One electron on the bare nuclei of C₄H₆O (SMILES C=C/C=C/O)

The 11 nuclei of C₄H₆O are fixed by this idealized Z-matrix, in bohr and degrees:
C1
C2 C1 2.55
C3 C2 2.75 C1 123
C4 C3 2.55 C2 123 C1 180
O5 C4 2.6 C3 125 C2 180
H6 C1 2.05 C2 122 C3 0
H7 C1 2.05 C2 120 C3 180
H8 C2 2.05 C1 119 H6 180
H9 C3 2.05 C2 117 C1 0
H10 C4 2.05 C3 125 C2 0
H11 O5 1.85 C4 109 C3 0
One nonrelativistic electron in ℝ³ has H = −½Δ − Σ Zᵢ/rᵢ in atomic units. We enclose the deepest levels of this ion, C₄H₆O³⁷⁺.

Bounds are rounded outwards (lower ones down, upper ones up). Percentages come from the printed numbers.

Near a nucleus Z, the other 10 attract by Φ + U₁ + U₂ + …, where the multipole Uₗ has the angular mean square (Mₗrˡ)²/(2l+1), so M₁ is the field. Its 1s level should be near e = −Z²/2 − Φ. Distances are shown rounded, but all sums use them unrounded.
C1: Φ = 6/2.55 + 6/4.66 + 6/6.99 + 8/9.23 + 2×1/2.05 + 1/3.97 + 1/5.08 + 1/7.80 + 1/9.18 ≈ 7.028, so e ≈ −25.028. The fields, 0.92 from C2, 0.28 from C3, 0.24 from H6, 0.24 from H7 and 6 more, combine to M₁ = 1.24; M₂ = 0.449 and M₃ = 0.212.
C2: Φ = 6/2.55 + 6/2.75 + 6/4.66 + 8/7.10 + 1/4.03 + 1/3.99 + 1/2.05 + 1/4.11 + 1/5.26 + 1/7.42 ≈ 8.505, so e ≈ −26.505. The fields, 0.92 from C1, 0.79 from C3, 0.28 from C4, 0.24 from H8 and 6 more, combine to M₁ = 0.773; M₂ = 0.537 and M₃ = 0.246.
C3: Φ = 6/4.66 + 6/2.75 + 6/2.55 + 8/4.57 + 1/5.17 + 1/6.51 + 1/4.13 + 1/2.05 + 1/4.09 + 1/4.68 ≈ 9.110, so e ≈ −27.110. The fields, 0.92 from C4, 0.79 from C2, 0.38 from O5, 0.28 from C1 and 6 more, combine to M₁ = 0.689; M₂ = 0.589 and M₃ = 0.244.
C4: Φ = 6/6.99 + 6/4.66 + 6/2.55 + 8/2.6 + 1/7.71 + 1/8.65 + 1/5.11 + 1/3.99 + 1/2.05 + 1/3.65 ≈ 9.030, so e ≈ −27.030. The fields, 1.2 from O5, 0.92 from C3, 0.28 from C2, 0.24 from H10 and 6 more, combine to M₁ = 0.869; M₂ = 0.647 and M₃ = 0.298.
O5: Φ = 6/9.23 + 6/7.10 + 6/4.57 + 6/2.6 + 1/9.56 + 1/11.0 + 1/7.71 + 1/5.08 + 1/3.82 + 1/1.85 ≈ 6.441, so e ≈ −38.441. The fields, 0.89 from C4, 0.29 from H11, 0.29 from C3, 0.12 from C2 and 6 more, combine to M₁ = 1.42; M₂ = 0.395 and M₃ = 0.189.

Cutting space into disjoint balls and their exterior, with Neumann conditions, lowers every level. For a nucleus alone in a ball of radius d, the slopes of hydrogen's regular s and p solutions at Zd give floors, in units of Z²: O (d = 1.1) has its first two levels above −0.501×64 and −0.151×64; C (d = 0.9) has its first two levels above −0.504×36 and −0.183×36; H (d = 0.6) has no level under −2.557. In C4's ball the others attract by at most Σ Z/(distance − 0.9) ≈ 6/6.09 + 6/3.76 + 6/1.65 + 8/1.7 + 1/6.81 + 1/7.75 + 1/4.21 + 1/3.09 + 1/1.15 + 1/2.75, which rounds up to 13.0. The exterior's potential is harmonic, so it is lowest on some ball's surface. For each ball, here are that attraction, the floors under its first two levels, and the floor under the potential on its surface.
ball | others | first | second | surface
C1 | 9.8 | −28.0 | −16.4 | −16.5
C2 | 12.0 | −30.2 | −18.6 | −18.7
C3 | 12.9 | −31.1 | −19.5 | −19.6
C4 | 13.0 | −31.2 | −19.6 | −19.7
O5 | 9.8 | −41.9 | −19.5 | −17.1
H11 (the worst H) | 12.3 | −14.9 | – | −14.0
So at most 5 levels lie under ρ = −19.7, set by C4's surface, and the ground energy is at least −41.9, against −722 for the united atom.

With that count, Temple's lower bound lies about σ²/(−19.7 − e) under the energy of a trial function with variance σ². A plain 1s has σ² ≈ M₁²/Z² + 9M₂²/2Z⁴ + 45M₃²/Z⁶. The factor 1 + Σ Uₗ(1/(lZ²) + r/((l+1)Z)), over l ≤ L, cancels those multipoles and gains about 9M₁²/4Z⁴ + 15M₂²/2Z⁶ + 525M₃²/8Z⁸.
C1: σ² ≈ 1.24²/36 + 0.449²/288 + 0.212²/1037 ≈ 0.043, and with every remainder bounded it is at most 0.044, costing 0.044/5.33 = 0.0083. Polarizing gains 0.0027 + 3.2×10⁻⁵ + 1.8×10⁻⁶, and leaves σ² ≤ 0.0012, 0.00015, 8.6×10⁻⁵ for L = 1, 2, 3.
C2: σ² ≈ 0.773²/36 + 0.537²/288 + 0.246²/1037 ≈ 0.018, and with every remainder bounded it is at most 0.018, costing 0.018/6.81 = 0.0026. Polarizing gains 0.0010 + 4.6×10⁻⁵ + 2.4×10⁻⁶, and leaves σ² ≤ 0.0012, 9.6×10⁻⁵, 2.0×10⁻⁵ for L = 1, 2, 3.
C3: σ² ≈ 0.689²/36 + 0.589²/288 + 0.244²/1037 ≈ 0.014, and with every remainder bounded it is at most 0.015, costing 0.015/7.41 = 0.0020. Polarizing gains 0.00082 + 5.6×10⁻⁵ + 2.3×10⁻⁶, and leaves σ² ≤ 0.0014, 9.5×10⁻⁵, 1.6×10⁻⁵ for L = 1, 2, 3.
C4: σ² ≈ 0.869²/36 + 0.647²/288 + 0.298²/1037 ≈ 0.023, and with every remainder bounded it is at most 0.023, costing 0.023/7.33 = 0.0031. Polarizing gains 0.0013 + 6.7×10⁻⁵ + 3.5×10⁻⁶, and leaves σ² ≤ 0.0017, 0.00015, 3.1×10⁻⁵ for L = 1, 2, 3.
O5: σ² ≈ 1.42²/64 + 0.395²/910 + 0.189²/5825 ≈ 0.032, and with every remainder bounded it is at most 0.032, costing 0.032/18.7 = 0.0017. Polarizing gains 0.0011 + 4.5×10⁻⁶ + 1.4×10⁻⁷, and leaves σ² ≤ 0.00024, 1.9×10⁻⁵, 1.1×10⁻⁵ for L = 1, 2, 3.

Lehmann's method treats the 5 functions together: if (H−λ)(H−ρ) is negative on the span of m of them, m levels lie between λ and ρ. Terms between sites are bounded by Cauchy–Schwarz. This and Ritz's upper bounds take 0.6 s of interval arithmetic. The table has each level's enclosure without polarization, its widths before rounding as L grows, and the best enclosure.
level | near | L=0 | widths at L=1, 2, 3 | best | width/Φ
1 | O5 | [−38.4427, −38.4409] | 1×10⁻⁵, 9×10⁻⁷, 5×10⁻⁷ | [−38.4420910, −38.4420904] | 9×10⁻⁶%
2 | C3 | [−27.1116, −27.1095] | 0.0002, 2×10⁻⁵, 1×10⁻⁵ | [−27.11042, −27.11040] | 0.0002%
3 | C4 | [−27.0328, −27.0296] | 0.0002, 3×10⁻⁵, 2×10⁻⁵ | [−27.03108, −27.03105] | 0.0003%
4 | C2 | [−26.5074, −26.5046] | 0.0002, 2×10⁻⁵, 4×10⁻⁶ | [−26.505779, −26.505774] | 6×10⁻⁵%
5 | C1 | [−25.0362, −25.0279] | 0.0002, 3×10⁻⁵, 2×10⁻⁵ | [−25.03069, −25.03066] | 0.0004%

The C levels spread over at least 2.07, from C3 up to C1. To more digits C1's e is in [−25.0279344, −25.0279343], so level 5 lies between 0.00272 and 0.00276 below it. The balls' −41.9 was 9.0% too low.